Onsager's lower bound for U⁷⁺

The uranium ion U⁷⁺ has 85 electrons and a fixed nucleus, with H = Σᵢ(−½∇ᵢ² − 92/rᵢ) + W (continuum, nonrelativistic, atomic units), where W sums 1/rᵢⱼ over 3570 pairs. Bound its lowest energy E by replacing W with a one-electron potential.

Bounds are rounded outwards (lower ones down, upper ones up). Gaps and percentages come from the printed numbers.

The Hartree–Fock determinant [Xe] 4f¹⁴ 5d¹⁰ 6s² 6p⁵ ²P° gives E ≤ −25653. Its repulsion, 9263, is a spherical Hartree energy of 9691 less X = 428 for exchange and self-interaction. Dropping W leaves hydrogenic shells with 2, 8, 18, 32 and 25 electrons, so E ≥ −92²(2/2 + 8/8 + 18/18 + 32/32 + 25/50) = −38088.

Smear each electron into a unit cloud ∝ exp(−|x − xᵢ|²/s²). By Newton's theorem two clouds repel by at most 1/rᵢⱼ, and the 85 clouds minus any screening charge σ have positive Coulomb energy, a square that we drop. If σ is a sum of Gaussians with charges q and radii a,

W ≥ Σᵢu(rᵢ) − D,  u(r) = Σq erf(r/√(a² + s²))/r − 1/(√(2π)s),  D = ΣΣqq′/√(π(a² + a′²)).

The electrons are now independent, so E is at least the sum of the 85 lowest levels of −½∇² − 92/r + u, less D. One Gaussian, with q = 65.8, a = 0.21 and s = 0.057, makes u = 65.8 erf(r/√0.047349)/r − 1/(0.057√(2π)) and D = 65.8²/(0.21√(2π)) ≤ 8225.13. Sturm counts bound the levels from below, per electron: 1s² −3898.64, 2s² −735.25, 2p⁶ −732.05, 3s² −187.47, 3p⁶ −181.77, 3d¹⁰ −169.57, 4s² −60.15, 4p⁶ −55.83, 4d¹⁰ −46.61, 5s² −33.71, 5p⁶ −31.96, 4f¹⁴ −31.76, 5d¹⁰ −28.48, 6s² −23.23, 5f⁵ −23.05, so E ≥ −18893.05 − 8225.13 ≥ −27119.

Mean radii run from 0.016 to 1.7, so let each electron take, at each r, the allowed s that makes u largest. Each row refits the parameters (the first four rows start from the later ones), and its gap is measured from −25653.

Gaussians in σ | total charge | allowed widths | E ≥ | gap | gap/X | seconds
1 | 65.8 | 0.057 | −27119 | 1466 | 3.43 | 0.7
5 | 84.16 | 0.044 | −26557 | 904 | 2.11 | 0.6
4 | 84.4 | 0.026, 0.094 | −26239 | 586 | 1.37 | 0.8
5 | 84.6 | 0.02, 0.049, 0.13 | −26159 | 506 | 1.18 | 0.9
1 | 63.7 | all | −26854 | 1201 | 2.81 | 0.4
2 | 77.1 | all | −26171 | 518 | 1.21 | 0.5
3 | 82.1 | all | −26089 | 436 | 1.02 | 1
4 | 84.1 | all | −26071 | 418 | 0.977 | 2
5 | 84.5 | all | −26069 | 416 | 0.972 | 3

Of the first row's gap, more Gaussians alone remove 38%, free widths alone 18%, and both 72%.

With the single width 0.044, (q, a) = (0.86, 0.045), (5.4, 0.055), (16.3, 0.11), (36, 0.29), (25.6, 0.85) gives D ≤ 9203.10 and, per electron, the lower bounds 1s² −3815.35, 2s² −680.54, 2p⁶ −669.89, 3s² −176.17, 3p⁶ −167.40, 3d¹⁰ −147.51, 4s² −51.81, 4p⁶ −47.39, 4d¹⁰ −38.24, 4f¹⁴ −24.94, 5s² −20.23, 5p⁶ −18.49, 5d¹⁰ −15.25, 6s² −12.78, 6p⁵ −12.27, so E ≥ −17353.29 − 9203.10 ≥ −26557.

The last row's (q, a) = (1.7, 0.016), (5.7, 0.044), (15, 0.11), (34.7, 0.28), (27.4, 0.8) gives D ≤ 9682.14 (the unrounded sum of self-energies near 72.1, 295, 816, 1716, 374 and cross terms near 234, 259, 237, 65.7, 814, 787, 220, 1952, 574, 1266). At a few radii, with one term for each Gaussian and the smeared electron's self-energy last, adding the terms as rounded:

r | best s | u(r) | screened charge 92 − ru
0.01 | 0.011 | 91 + 140 + 153 + 140 + 39 − 36 = 527 | 86.7
0.03 | 0.017 | 53 + 120 + 148 + 139 + 39 − 23 = 476 | 77.7
0.1 | 0.036 | 17.0 + 56.3 + 116.7 + 133.1 + 38.4 − 11.1 = 350.4 | 57.0
0.3 | 0.085 | 5.7 + 19.0 + 49.9 + 98.7 + 36.7 − 4.7 = 205.3 | 30.4
1 | 0.30 | 1.70 + 5.70 + 15.00 + 34.68 + 24.72 − 1.33 = 80.47 | 11.5
3 | 1.2 | 0.57 + 1.90 + 5.00 + 11.56 + 9.10 − 0.33 = 27.80 | 8.6

Its lowest levels, beside those of the bare nucleus:

subshell | electrons | −92²/2n² | level ≥ | running sum
1s | 2 | −4232 | −3722.99 | −7445.98
2s | 2 | −1058 | −653.09 | −8752.16
2p | 6 | −1058 | −633.63 | −12553.94
3s | 2 | −470 | −168.58 | −12891.10
3p | 6 | −470 | −158.73 | −13843.48
3d | 10 | −470 | −139.94 | −15242.88
4s | 2 | −265 | −45.82 | −15334.52
4p | 6 | −265 | −41.19 | −15581.66
4d | 10 | −265 | −32.42 | −15905.86
4f | 14 | −265 | −20.16 | −16188.10
5s | 2 | −169 | −12.87 | −16213.84
5p | 6 | −169 | −11.03 | −16280.02
5d | 10 | −169 | −7.75 | −16357.52
6s | 2 | −118 | −4.56 | −16366.64
6p | 5 | −118 | −3.96 | −16386.44

So E ≥ −16386.44 − 9682.14 ≥ −26069, and the gap of 416 is 1.6% of the upper bound's size and 4.5% of the repulsion. Deleting each Gaussian in turn, without refitting, costs 72, 399, 1260, 2409 and 450.

Evaluating each step in the determinant splits the gap (uncertified):

source | first row | last row
smearing | 597 | 179
square: clouds about their spherical mean | 334 | 231
square: that mean minus σ | 425 | 3
the rest: orbital relaxation, mesh and rounding | 110 | 3

The hole energy, u minus the potential of σ, stands in for exchange. Per electron:

orbital | ⟨r⟩ | s there | exchange | hole energy | ratio
1s | 0.016 | 0.013 | −32.4 | −49.4 | 1.5
2s | 0.069 | 0.028 | −13.6 | −23.5 | 1.7
2p | 0.058 | 0.025 | −13.5 | −26.2 | 1.9
3s | 0.17 | 0.053 | −6.99 | −12.7 | 1.8
3p | 0.16 | 0.051 | −6.86 | −13.4 | 2.0
3d | 0.14 | 0.046 | −6.71 | −14.1 | 2.1
4s | 0.36 | 0.099 | −3.80 | −6.87 | 1.8
4p | 0.36 | 0.099 | −3.65 | −6.96 | 1.9
4d | 0.36 | 0.099 | −3.37 | −6.95 | 2.1
4f | 0.35 | 0.097 | −2.93 | −6.83 | 2.3
5s | 0.75 | 0.23 | −1.69 | −3.25 | 1.9
5p | 0.78 | 0.23 | −1.53 | −3.14 | 2.1
5d | 0.86 | 0.26 | −1.19 | −2.84 | 2.4
6s | 1.6 | 0.55 | −0.609 | −1.38 | 2.3
6p | 1.7 | 0.59 | −0.513 | −1.26 | 2.5

Summed over the determinant's electrons, hole energies overshoot exchange by 34, 96, 125, 116, 29 and 5.3 in shells n = 1, 2, 3, 4, 5 and 6. The gap is 110 times the 6p orbital's binding energy, 3.78, far too coarse for ionization energies.